H in a slab of width 11 and in an electric field of 0.025, m = 1: a lower bound from the local energy, built term by term

An electron moves at distance r from a nucleus of charge 1 fixed at the origin. An electric field of 0.025 is parallel to z. A hard wall confines it to −3 ≤ z ≤ 8. E is the lowest level with angular momentum 1 about the z axis. In atomic units
  H = −∇²/2 + V, with V = z/40 − 1/r.
A large variational calculation gives E ≈ −0.076446 (computed). The task is to prove a lower bound without a basis set.

The configurations are |z| ≤ r with −3 ≤ z ≤ 8. The lowest state is unique and has no nodes beyond those that its symmetry forces, so it is χ times a function of r and z, where χ = x + iy. As ∇²χ = 0, ∇²(χf) = χΔf, where Δf = ∇²f + 2∇χ·∇f/χ. Then
  |∇r|² = 1, |∇z|² = 1, ∇r·∇z = z/r, Δr = 4/r, Δz = 0.

The local energy of φ = χ exp(−S) is
  W = Hφ/φ = V + ΔS/2 − |∇S|²/2.
For any state ψ of this form, integration by parts gives ⟨ψ|H − W|ψ⟩ = ∫|∇ψ − ψ∇φ/φ|²/2 ≥ 0, so E ≥ inf W (Barta's inequality). Here S must be finite inside the region. It may have cusps, but no kink across a surface, which would add a delta function to W. W is concave in the coefficients of S, so optimizing them is a convex problem with one constraint for each configuration, and only a few constraints are active. Adding a multiple of f to S changes W at the rate Δf/2 − ∇S·∇f. It can raise the best bound by at most its coefficient times the sum of these rates, weighted by the active constraints' Lagrange multipliers. Limits are for ε → 0⁺. Where W diverges, the constraint is that its leading coefficient is not negative, and the rates are those of that coefficient. The rates use the printed coefficients. Multipliers and optimized values are only computed. The multipliers add up to 1, apart from those where W diverges, and negligible ones are left out. “Proved” means that W ≥ the bound, with its denominators cleared, was verified rigorously for all configurations by Bernstein subdivision. Proved bounds are rounded down, and the gaps and their percentages come from the bounds and E as printed.

Start with S = αr + βz + γ ln(3 + z) + δ ln(8 − z), for which
  W = (2α − 1)/r − α²/2 + z/40 − γ/(2(3 + z)²) − δ/(2(8 − z)²) − (β + γ/(3 + z) − δ/(8 − z))²/2 − αz(β + γ/(3 + z) − δ/(8 − z))/r.
With δ = 0, γ = −0.5, β = 0.205 and α = 0.53, E ≥ −0.114 is proved, which leaves a gap of 0.038 to the computed E.
At the optimum, the active constraints are:
  (1) r = 1/ε + 0.3, z = −0.3 (far away, at 90° to +z): multiplier 0.39
  (2) r = 2.2, z = 2.2 (along +z): multiplier 0.32
  (3) r = 1.8, z = −1.8 (along −z): multiplier 0.29
  (4) r = 8, z = 8 − ε (at the wall, along +z): ε²W → −δ²/2 − δ/2, multiplier 0.01
Constraint (1) lies on r = 1/ε − z, where
  W → −α²/2 + z/40 − γ/(2(3 + z)²) − δ/(2(8 − z)²) − (β + γ/(3 + z) − δ/(8 − z))²/2.

Each new term comes from a scan of simple ones, with constants sized from the variational wave function. Every candidate in turn is added, with all the coefficients roughly optimized, and one is picked by how much of the gap it closes, with a penalty for a long Δf. The other candidates shown are sampled afterwards, favouring those that gain, but leaving out any that beat it or nearly tie. Pairs of the candidates shown are tried too, though some may be skipped. A pair is kept only if it looks clearly better than those tried that include the term picked and have no tiny coefficient. The search also tries dropping a term that it added earlier, or changing any constant in it. These tries are reported only when they are adopted.

Round 1. About 45 candidates are tried for a term ηf, including these:
  f = rz, Δf = 6z/r. It makes ε²W → −η²/2 at r = 1/ε, z = 0, so η = 0.
  f = r² − z², Δf = 8. It makes ε²W → −2η² at r = 1/ε, z = 0, so η = 0.
  f = ln(10 + r), Δf = 4/(r(10 + r)) − 1/(10 + r)².
  f = ln(20 + r² − z²), Δf = 8/(20 + r² − z²) − 4r²/(20 + r² − z²)² + 4z²/(20 + r² − z²)².
  f = ln(2 + r + z), Δf = 4/(r(2 + r + z)) − 2/(2 + r + z)² − 2z/(r(2 + r + z)²).
  f = z²/(2 + r)², Δf = 2/(2 + r)² − 16z²/(r(2 + r)³) + 6z²/(2 + r)⁴.
  f = ln(5 + r² − z²), Δf = 8/(5 + r² − z²) − 4r²/(5 + r² − z²)² + 4z²/(5 + r² − z²)².
With all the coefficients optimized again:
  f | rates at (1), (2), (3), (4) | weighted sum | best η | bound
  ln(10 + r) | 0, 0.019, 0.028, 0 | 0.014 | 0.96 | −0.109
  ln(20 + r² − z²) | 0, 0.2, 0.2, 0 | 0.12 | 0.17 | −0.100
  ln(2 + r + z) | 0, −0.11, 0.56, 0 | 0.13 | 0.26 | −0.100
  z²/(2 + r)² | 0, −0.21, −0.24, 0 | −0.14 | −0.36 | −0.092
  ln(5 + r² − z²) | 0, 0.8, 0.8, 0 | 0.49 | 0.11 | −0.093
Keep z²/(2 + r)², so that S = αr + βz + γ ln(3 + z) + δ ln(8 − z) + ηz²/(2 + r)².
With η = −0.4, δ = −0.2, γ = −0.81, β = 0.25 and α = 0.525, E ≥ −0.0921 is proved, which leaves a gap of 0.016.
At the optimum, the active constraints are:
  (1) r = 3.05, z = 0.49 (at 81° to +z): multiplier 0.77
  (2) r = 1/ε + 0.2, z = 0.2 (far away, at 90° to +z): multiplier 0.12
  (3) r = 2.2, z = −2.2 (along −z): multiplier 0.09
  (4) r = 6.7, z = 6.7 (along +z): multiplier 0.02
Constraint (2) lies on r = 1/ε + z, where
  W → −α²/2 + z/40 − γ/(2(3 + z)²) − δ/(2(8 − z)²) − (β + γ/(3 + z) − δ/(8 − z))²/2.

Round 2. About 45 candidates are tried for a term ζf, including these:
  f = ln(2 + r + z).
  f = z/(10 + r), Δf = 2z/(10 + r)³ − 6z/(r(10 + r)²).
  f = z⁴/(2 + r)², Δf = 12z²/(2 + r)² − 24z⁴/(r(2 + r)³) + 6z⁴/(2 + r)⁴.
  f = r² − z². It makes ε²W → −2ζ² at r = 1/ε, z = 0, so ζ = 0.
  f = z⁴/(10 + r)², Δf = 12z²/(10 + r)² − 24z⁴/(r(10 + r)³) + 6z⁴/(10 + r)⁴.
With all the coefficients optimized again:
  f | rates at (1), (2), (3), (4) | weighted sum | best ζ | bound
  ln(2 + r + z) | −0.036, 0, 0.45, −0.097 | 0.011 | 0.17 | −0.0915
  z/(10 + r) | −0.00980, 0, 0.101, −0.0390 | 0.00076 | no gain (meaning under about 1% of what is left to gain)
  z⁴/(2 + r)² | 0.053, 0, −2.0, −9.0 | −0.32 | −0.021 | −0.0875
  z⁴/(10 + r)² | 0.0081, 0, −0.19, −2.6 | −0.063 | −0.095 | −0.0888
Keep z⁴/(2 + r)², so that S = αr + βz + γ ln(3 + z) + δ ln(8 − z) + ηz²/(2 + r)² + ζz⁴/(2 + r)².
With ζ = −0.02, η = −0.44, δ = −0.79, γ = −0.82, β = 0.157 and α = 0.527, E ≥ −0.0879 is proved, which leaves a gap of 0.011.
At the optimum, the active constraints are:
  (1) r = 4.73, z = 1.75 (at 68° to +z): multiplier 0.508
  (2) r = 2, z = −0.1 (at 93° to +z): multiplier 0.22
  (3) r = 3, z = −1 (at 109° to +z): multiplier 0.18
  (4) r = 2.26, z = −2.26 (along −z): multiplier 0.05
  (5) r = 1/ε, z = 0 (far away, at 90° to +z): W → −α²/2 − β²/2 − βγ/3 + βδ/8 − γ²/18 + γδ/24 − δ²/128 − γ/18 − δ/128, multiplier 0.04
  (6) r = 7.4, z = 7.4 (along +z): multiplier 0.002
Constraint (4) lies on r = −z, where
  W = (1 − 2α)/z + z/40 + η/(2 − z)² + 6ζz²/(2 − z)² + 8ηz/(2 − z)³ + 12ζz³/(2 − z)³ + 3ηz²/(2 − z)⁴ + 3ζz⁴/(2 − z)⁴ − γ/(2(3 + z)²) − δ/(2(8 − z)²) − (α − β − 2ηz/(2 − z)² − 4ζz³/(2 − z)² − 2ηz²/(2 − z)³ − 2ζz⁴/(2 − z)³ − γ/(3 + z) + δ/(8 − z))²/2.

Round 3. About 45 candidates are tried for a term κf, including these:
  f = z/(5 + r)², Δf = 6z/(5 + r)⁴ − 12z/(r(5 + r)³).
  f = ln(50 + r²), Δf = 10/(50 + r²) − 4r²/(50 + r²)².
  f = z³/(2 + r)³, Δf = 6z/(2 + r)³ − 30z³/(r(2 + r)⁴) + 12z³/(2 + r)⁵.
  f = 1/(2 + r + z), Δf = −8/(r(2 + r + z)³).
  f = 1/(1 + r − z), Δf = −4/(r(1 + r − z)³).
With all the coefficients optimized again:
  f | rates at (1), (2), (3), (4), (5), (6) | weighted sum | best κ | bound
  z/(5 + r)² | −0.0025, 0.0014, 0.0057, 0.023, 0, −0.000089 | 0.0012 | 1.1 | −0.0867
  ln(50 + r²) | −0.013, 0.051, 0.021, −0.020, 0, −0.20 | 0.0070 | 0.079 | −0.0872
  z³/(2 + r)³ | 0.0077, −0.0046, −0.013, 0.22, 0, −0.12 | 0.011 | 0.20 | −0.0864
  1/(2 + r + z) | 0.010, −0.0022, −0.0039, −0.22, 0, 0.012 | −0.0071 | −0.24 | −0.0867
  1/(1 + r − z) | 0.012, 0.027, 0.030, 0.081, 0, −0.27 | 0.021 | 0.027 | −0.0869
Keep z³/(2 + r)³, so that S = αr + βz + γ ln(3 + z) + δ ln(8 − z) + ηz²/(2 + r)² + ζz⁴/(2 + r)² + κz³/(2 + r)³.
With κ = 0.2, ζ = −0.014, η = −0.4, δ = −0.6, γ = −0.87, β = 0.197 and α = 0.527, E ≥ −0.0868 is proved, which leaves a gap of 0.010.
At the optimum, the active constraints are:
  (1) r = 2.29, z = −0.54 (at 104° to +z): multiplier 0.4692
  (2) r = 4.95, z = 2.5 (at 60° to +z): multiplier 0.37
  (3) r = 1/ε + 0.2, z = 0.2 (far away, at 90° to +z): multiplier 0.12
  (4) r = 2.35, z = −2.35 (along −z): multiplier 0.04
  (5) r = 7, z = 7 (along +z): multiplier 0.0008

Round 4. About 45 candidates are tried for a term νf, including these:
  f = z³/(5 + r)³, Δf = 6z/(5 + r)³ − 30z³/(r(5 + r)⁴) + 12z³/(5 + r)⁵.
  f = z³/(10 + r)³, Δf = 6z/(10 + r)³ − 30z³/(r(10 + r)⁴) + 12z³/(10 + r)⁵.
  f = ln(20 + r²), Δf = 10/(20 + r²) − 4r²/(20 + r²)².
  f = z/(5 + r)².
With all the coefficients optimized again:
  f | rates at (1), (2), (3), (4), (5) | weighted sum | best ν | bound
  z³/(5 + r)³ | −0.00353, −0.000524, 0, 0.0501, −0.0535 | 0.00011 | no gain
  z³/(10 + r)³ | −0.000755, −0.000115, 0, 0.0104, −0.0222 | 0.0000014 | no gain
  ln(20 + r²) | 0.083, −0.044, 0, −0.10, −0.17 | 0.019 | 0.083 | −0.0856
  z/(5 + r)² | 0.0050, −0.0031, 0, 0.023, −0.0012 | 0.0021 | 2.2 | −0.0840
Keep z/(5 + r)², so that S = αr + βz + γ ln(3 + z) + δ ln(8 − z) + ηz²/(2 + r)² + ζz⁴/(2 + r)² + κz³/(2 + r)³ + νz/(5 + r)².
With ν = 2, κ = 0.3, ζ = −0.02, η = −0.48, δ = −0.76, γ = −0.92, β = 0.161 and α = 0.5286, E ≥ −0.0843 is proved, which leaves a gap of 0.0079.

In all, S = 0.5286r + 0.161z − 0.92 ln(3 + z) − 0.76 ln(8 − z) − 0.48z²/(2 + r)² − 0.02z⁴/(2 + r)² + 0.3z³/(2 + r)³ + 2z/(5 + r)²
gives E ≥ −0.0843. The gap is 21% of the first one. Optimized, all the terms give −0.0840, and leaving out one that was added earlier would give:
  without z²/(2 + r)²: −0.103
  without z⁴/(2 + r)²: −0.0889
  without z³/(2 + r)³: −0.0867